Lowest level of a decomino with repulsive walls

· · A B ·
C D E F G
H I J · ·

In the union of these 10 unit squares, a particle has the energy ∫|∇ψ|² + ∮αψ², so that ∂ψ/∂n + αψ = 0 on the boundary. Here α = 5 on every wall. Bound the lowest eigenvalue λ, in the continuum. Then bound the probabilities of some well-occupied squares.

Bounds, including those on probabilities, are rounded outwards (lower ones down, upper ones up). Gaps and the probabilities' ranges come from the printed bounds.

A constant ψ gives λ ≤ (5×16)/10 = 8. Along a straight run of squares, the energy per unit probability is at least the lowest level of an interval with the same length and end coefficients.

direction | runs | length | α at the ends | level ≥
along x | AB | 2 | 5, 5 | 1.726
along x | CDEFG | 5 | 5, 5 | 0.338
along x | HIJ | 3 | 5, 5 | 0.856
along y | AEJ | 3 | 5, 5 | 0.856
along y | BF, CH, DI | 2 | 5, 5 | 1.726
along y | G | 1 | 5, 5 | 5.218

No square's two runs are cheaper than E's, so slicing gives λ ≥ 1.194.

From above, try a piecewise bilinear ψ with these corner values:

 ·  ·  0  3  1  ·
 1  4  7 13  3  0
 3 16 20  6  1  0
 1  4  5  1  ·  ·

Summed over A to J, ∫|∇ψ|² = (564 + 496 + 778 + 1012 + 550 + 484 + 34 + 778 + 1140 + 1186)/6 = 3511/3 and ∫ψ² = (1470 + 1132 + 1660 + 5476 + 4936 + 1426 + 52 + 1660 + 5124 + 2872)/36 = 6452/9. The integral of ψ² is 433/3 where α = 5. So λ ≤ 4257/1613 ≤ 2.640.

Hersch's method gives each shared edge its own number p, and adds p∫ψ² over that edge to the energy on one side and −p∫ψ² on the other, which changes nothing in total. Each square then separates into intervals with these Robin coefficients at their ends (α at walls), and λ is at least the lowest square's level. The table gives each interval's two coefficients and its ground state, with rounded constants and coordinates measured within the square, and adds up the exact levels, each rounded down.

square | x ends: ground state | y ends: ground state | level ≥
A | (5, 0.29): sin(1.48x + 0.29) | (−0.84, 5): sinh(0.130(1−y) + 0.026) | 2.182 − 0.017 = 2.165
B | (−0.29, 5): sin(1.10(1−x) + 0.22) | (−0.42, 5): sin(0.971(1−y) + 0.19) | 1.201 + 0.942 = 2.143
C | (5, −0.66): sin(0.646x + 0.13) | (0, 5): cos(1.31y) | 0.417 + 1.726 = 2.143
D | (0.66, −0.27): sin(0.433x + 0.58) | (0.14, 5): sin(1.40(1−y) + 0.27) | 0.187 + 1.954 = 2.141
E | (0.27, 0.75): cos(0.947x − 0.28) | (0.57, 0.84): cos(1.12y − 0.47) | 0.897 + 1.247 = 2.144
F | (−0.75, 1.8): sinh(0.472(1−x) + 0.27) | (5, 0.42): sin(1.54y + 0.30) | −0.224 + 2.367 = 2.143
G | (−1.8, 5): sinh(1.75(1−x) + 0.37) | (5, 5): sin(2.28y + 0.43) | −3.057 + 5.218 = 2.161
H | (5, −0.66): sin(0.646x + 0.13) | (5, 0): cos(1.31(1−y)) | 0.417 + 1.726 = 2.143
I | (0.66, 0.11): cos(0.815x − 0.68) | (5, −0.14): sin(1.22y + 0.24) | 0.664 + 1.482 = 2.146
J | (−0.11, 5): sin(1.24(1−x) + 0.24) | (5, −0.57): sin(0.788y + 0.16) | 1.535 + 0.621 = 2.156

Hence λ ≥ 2.141, set by D. Subdividing tightens this. Each row below uses the optimal p on its grid for the lower bound, and Rayleigh–Ritz with piecewise biquadratic functions for the upper one. Graded parts grow as 1:3:5:… from both ends.

parts per side | numbers p | functions | lower | upper | gap/upper | time
1 | 12 | 57 | 2.147 | 2.253 | 4.7% | 9 ms
2 equal | 64 | 193 | 2.206 | 2.245 | 1.7% | 20 ms
4 graded | 288 | 705 | 2.230 | 2.243 | 0.58% | 40 ms
8 graded | 1216 | 2689 | 2.2390 | 2.2423 | 0.15% | 0.1 s
16 graded | 4992 | 10497 | 2.24142 | 2.24227 | 0.038% | 0.5 s

Add a potential ±v where the ground state has probability P. As a trial state it gives λ(±v) ≤ λ ± vP, so with λ ≤ 2.24227, Hersch's lower bounds on λ(+v) and λ(−v) confine P.

place | v | λ(+v) ≥ | λ(−v) ≥ | proved range of P | best trial state
E | 0.2 | 2.28714 | 2.19186 | 22.4% to 25.3% | 23.8%
D | 0.2 | 2.27927 | 2.20022 | 18.5% to 21.1% | 19.8%
I | 0.2 | 2.27342 | 2.20594 | 15.5% to 18.2% | 16.9%
J | 0.2 | 2.26144 | 2.21907 | 9.5% to 11.6% | 10.6%